Casimir inequalities for the spin-3/2 Heisenberg cross-coupled ladder

Each cell n ∈ ℤ has spins aₙ and bₙ of length 3/2 (ħ = 1), and

H = Σₙ [2 (aₙ·aₙ₊₁ + bₙ·bₙ₊₁) − aₙ·bₙ + 3 (aₙ·bₙ₊₁ + bₙ·aₙ₊₁)].

Bound the ground-state energy per cell, e, in exact rationals by adding angular momenta.

Bounds and percentage ranges are rounded outwards (lower ends down, upper ends up). The gap and percentages come from the printed bounds.

Averaged over n, let x = ⟨aₙ·aₙ₊₁ + bₙ·bₙ₊₁⟩/2, y = ⟨aₙ·bₙ⟩ and z = ⟨aₙ·bₙ₊₁ + bₙ·aₙ₊₁⟩/2, so that e = 4x − y + 6z. A block here is two groups of spins, with one coupling inside each and one between them. The pairs in a group of total length A add up to [A(A + 1) − Σs(s + 1)]/2, and groups of lengths A ≥ B have a scalar product in [−B(A + 1), AB]. A block's lowest level, averaged over its images under the lattice's symmetries, is a linear inequality on the means, and a linear program combines these.

Single bonds give x ≥ −15/4, y ≤ 9/4 and z ≥ −15/4, so e ≥ −15 − 9/4 − 45/2 = −159/4 = −39.75.

Blocks of three spins:
- a₂·(a₁ + a₃) ≥ −3/2×(3 + 1), so x ≥ −3 (the last optimum had −15/4).
- b₂·(a₁ + a₃) ≥ −3/2×(3 + 1), so z ≥ −3 (was −15/4).
Then e = 4x − y + 6z ≥ −12 − 9/4 − 18 = −129/4 = −32.25. An optimal point is x = −3, y = 9/4, z = −3.

Blocks of four spins:
- a₂·(a₁ + b₁ + a₃) ≥ −3/2×(9/2 + 1), so 2x + z ≥ −33/4 (was −9).
- b₂·(a₁ + b₁ + a₃) ≥ −3/2×(9/2 + 1), so x + 2z ≥ −33/4 (was −9).
Then e = (2/3)(2x + z) + (8/3)(x + 2z) − y ≥ −11/2 − 22 − 9/4 = −119/4 = −29.75. An optimal point is x = −11/4, y = 9/4, z = −11/4.

Blocks of five spins:
- a₂·(a₁ + b₁ + a₃ + b₃) ≥ −3/2×(6 + 1), so x + z ≥ −21/4 (was −11/2).
Then e = 2(x + z) + 2(x + 2z) − y ≥ −21/2 − 33/2 − 9/4 = −117/4 = −29.25. An optimal point is x = −9/4, y = 9/4, z = −3. Such blocks of six gain nothing in x, y and z alone.

All two-group blocks of up to six among seven consecutive spins (ordered a₁, b₁, a₂, …), with 7 unknowns, stay at −117/4.

From above, take products of blocks in which two groups at full length are coupled to their least total spin. The projection theorem gives the moments, and a bond between blocks has their product. Periods of 1, 2, 3 and 4 cells were searched.
- Single spins, repeated every two cells: point a₁, b₁ up and a₂, b₂ down. Then x = −9/4, y = 9/4 and z = −9/4, so e ≤ −99/4 = −24.75.
- Pairs: nothing lower was found.
- Up to four spins: nothing lower was found.

Numerically, locally translation-invariant density matrices on 6 spins certify e ≥ −28.575 (2 s for the best cluster tried), and a matrix-product state of bond dimension 32 certifies e ≤ −27.623 (1 s). The gap between the rational bounds −117/4 and −99/4 is 4.50, about 16% of |e| ≈ 27.623. By the numerical bounds, the rational lower bound's own error is 15 to 37% of that gap.

The matrix-product state has x = −2.452, y = 2.238 and z = −2.596 (uncertified). Its excess over −117/4, which includes its own error, is the sum of each inequality's slack times its multiplier:

inequality | slack | multiplier | product
x + z ≥ −21/4 | 0.202 | 2 | 0.404
x + 2z ≥ −33/4 | 0.606 | 2 | 1.212
y ≤ 9/4 | 0.012 | 1 | 0.012

These products, from the rounded means, add up to 1.628.

With coupling J on the z bonds, e = 4x − y + 2Jz. The inequalities above give:

J | optimal x, y, z | e ≥
0 to 2 | −3, 9/4, −9/4 | −57/4 − (9/2)J
2 to 8 | −9/4, 9/4, −3 | −45/4 − 6J